Casimir bounds for Cr₄Cu as a bow tie

Sites 1, 2, 4, 5 are Cr³⁺ (s = 3/2); site 3 is Cu²⁺ (s = 1/2). H = Σ J Sᵢ·Sⱼ over 6 bonds (model values, cm⁻¹):
J = 20 on 2–3
J = 10 on 1–3
J = 4 on 1–2, 1–4, 1–5, 4–5
Bound E₀, the lowest of its 512 energies, by splitting H into solvable pieces.

Bounds are rounded outwards (lower ones down, upper ones up). Gaps, the slack and its shares come from the printed numbers.

If H is a sum of pieces, E₀ is at least the sum of their lowest eigenvalues. S(A) sums the spins on the sites A, so S(A)² = Σ s(s+1) + 2Σ Sᵢ·Sⱼ. Two such spins of sizes a and b, coupled to c (written a ⊗ b → c), have S(A)·S(B) = [c(c+1) − a(a+1) − b(b+1)]/2. Images are under (4 5).

Minimizing each bond, E₀ ≥ −4×4×(3/2)×(3/2 + 1) − 10×(1/2)×(3/2 + 1) − 20×(1/2)×(3/2 + 1) = −97.5. That would need S₁·S(2,3,4,5) = −3×3.75 − 1.25 = −12.5, below its minimum −9.

A star is a site with some of its neighbours. A linear program shares the couplings among stars:
  2 S₁·S(2,4,5) ≥ −2×(3/2)×(9/2 + 1) = −16.5
  2 S₂·S(1,3) ≥ −2×(3/2)×(2 + 1) = −9
  10 S₃·S(1,2) ≥ −10×(1/2)×(3 + 1) = −20
  2 S₄·S(1,5) ≥ −2×(3/2)×(3 + 1) = −12; likewise S₅·S(1,4)
  8 S₂·S₃ ≥ −8×(1/2)×(3/2 + 1) = −10
Pairs in several pieces get their full J: 2×2 = 4 on 1–2, 1–4, 4–5; 10 + 8 + 2 = 20 on 2–3 (and pairs equivalent by symmetry). So E₀ ≥ −16.5 − 9 − 20 − 2×12 − 10 = −79.5. No weights do better: ⟨Sᵢ·Sⱼ⟩ = −3.25 on 1–2; −0.75 on 1–3; −2.5 on 1–4, 1–5; −1.25 on 2–3; −3.5 on 4–5 obeys all such inequalities at this energy. But it makes S(1,4,5)² = 11.25 + 2×(−2×2.5 − 3.5) = −5.75, below its minimum 0.75.

Adding triangles:
  2 S(1,2,3)² ≥ 2×(1/2)×(3/2) = 1.5
  2 S(1,4,5)² ≥ 2×(1/2)×(3/2) = 1.5
  6 S₃·S(1,2) ≥ −6×(1/2)×(3 + 1) = −12
  10 S₂·S₃ ≥ −10×(1/2)×(3/2 + 1) = −12.5
Pairs in several pieces get their full J: 6 + 4 = 10 on 1–3; 10 + 6 + 4 = 20 on 2–3. Subtract the squares' s(s+1) terms, 10×3.75 + 2×0.75 = 39. So E₀ ≥ 1.5 + 1.5 − 12 − 12.5 − 39 = −60.5.

S(A)², S(B)² and S(A)·S(B) commute, so mixed pieces are solvable too, bonded or not:
  2 S(1,3)·S(2,4,5) + 1.5 S(1,3)² + 0.6 S(2,4,5)² is least at 2 ⊗ 5/2 → 1/2: 2×(−7) + 1.5×6 + 0.6×8.75 = 0.25
  −1.2 S(2,3)·S(4,5) + 5.1 S(2,3)² + 0.4 S(4,5)² is least at 1 ⊗ 1 → 2: −1.2×1 + 5.1×2 + 0.4×2 = 9.8
  −0.8 S₃·S(1,4,5) + S(1,4,5)² is least at 1/2 ⊗ 1/2 → 1: −0.8×0.25 + 0.75 = 0.55
  7.8 S₃·S(1,2) + S(1,2)² is least at 1/2 ⊗ 1 → 1/2: 7.8×(−1) + 2 = −5.8
Pairs in several pieces get their full J: 2×2 = 4 on 1–2, 1–4; 7.8 + 3 − 0.8 = 10 on 1–3; 10.2 + 7.8 + 2 = 20 on 2–3; 1.2 − 1.2 = 0 on 2–4; 2 − 0.8 − 1.2 = 0 on 3–4; 2 + 1.2 + 0.8 = 4 on 4–5. Subtract the squares' s(s+1) terms, 14.2×3.75 + 6.6×0.75 = 58.2. So E₀ ≥ 0.25 + 9.8 + 0.55 − 5.8 − 58.2 = −53.4.

Any state's mean energy bounds E₀ from above. A collinear state with 2, 4 down frustrates 1–3, 1–5 and gives −15 − 3×9 + 7.5 + 9 = −25.5. In a coupled state Sᵢ acts as gᵢS(A) (projection theorem), with g = 1 at first. Joining A to B adds the energy K times the product S(A)·S(B), where K = Σ J gᵢgⱼ over the bonds between them:
  S₂ with S₃, 3/2 ⊗ 1/2 → 1: product (2 − 3.75 − 0.75)/2 = −1.25, K = 20, energy −25; g scales by (3.75 − 1.25)/2 = 5/4 and −1/4.
  S₄ with S₅, 3/2 ⊗ 3/2 → 1: product (2 − 3.75 − 3.75)/2 = −2.75, K = 4, energy −11; g scales by 1/2 and 1/2.
  S(2,3) with S(4,5), 1 ⊗ 1 → 2: product (6 − 2 − 2)/2 = 1, K = 0, energy 0; g scales by 1/2 and 1/2.
  S₁ with S(2,3,4,5), 3/2 ⊗ 2 → 1/2: product (0.75 − 3.75 − 6)/2 = −4.5, K = 4×(5/8) + 10×(−1/8) + 2×4×(1/4) = 3.25, energy −14.625.
So E₀ ≤ −25 − 11 − 14.625 = −50.625, with S = 1/2.

method | certified E₀ | relative gap to −51.166
6 bonds | ≥ −97.500 | 91%
+ 15 stars | ≥ −79.500 | 55%
+ 2 triangles | ≥ −60.500 | 18%
4 pieces as above | ≥ −53.400 | 4.4%
best mixed pieces found (<0.1 s) | ≥ −53.352 | 4.3%
SDP, ⟨O†O⟩ ≥ 0 for O linear in the spins (7 moments, <0.1 s) | ≥ −60.001 | 17%
SDP, O quadratic (34 moments, <0.1 s) | ≥ −51.366 | 0.39%
collinear | ≤ −25.500 | 50%
coupled | ≤ −50.625 | 1.1%
diagonalization (blocks ≤ 21, <0.1 s) | −51.167 to −51.166 | 0

Uncertified ⟨Sᵢ·Sⱼ⟩, averaged over images, in the ground state (coupled state in brackets): −2.41 (−2.81) on 1–2, 0.35 (0.56) on 1–3, −1.19 (−1.13) on 1–4, −1.22 (−1.25) on 2–3, −2.75 (−2.75) on 4–5. The last split's slack, −51.166 + 53.4 = 2.234, divides among its pieces by how far their means in that state (from unrounded correlations) exceed their minima:
piece | mean | minimum | share with images
7.8 S₃·S(1,2) + S(1,2)² | −4.17 | −5.8 | 73%
−1.2 S(2,3)·S(4,5) + 5.1 S(2,3)² + 0.4 S(4,5)² | 10.18 | 9.8 | 17%
−0.8 S₃·S(1,4,5) + S(1,4,5)² | 0.76 | 0.55 | 9%
2 S(1,3)·S(2,4,5) + 1.5 S(1,3)² + 0.6 S(2,4,5)² | 0.258 | 0.25 | <0.5%
Rounding makes the shares total 99%.

Diagonalization finds S = 1/2 for the ground state. It puts other total spins, led by 3/2, above −49.671, so at least 1.495 cm⁻¹ higher.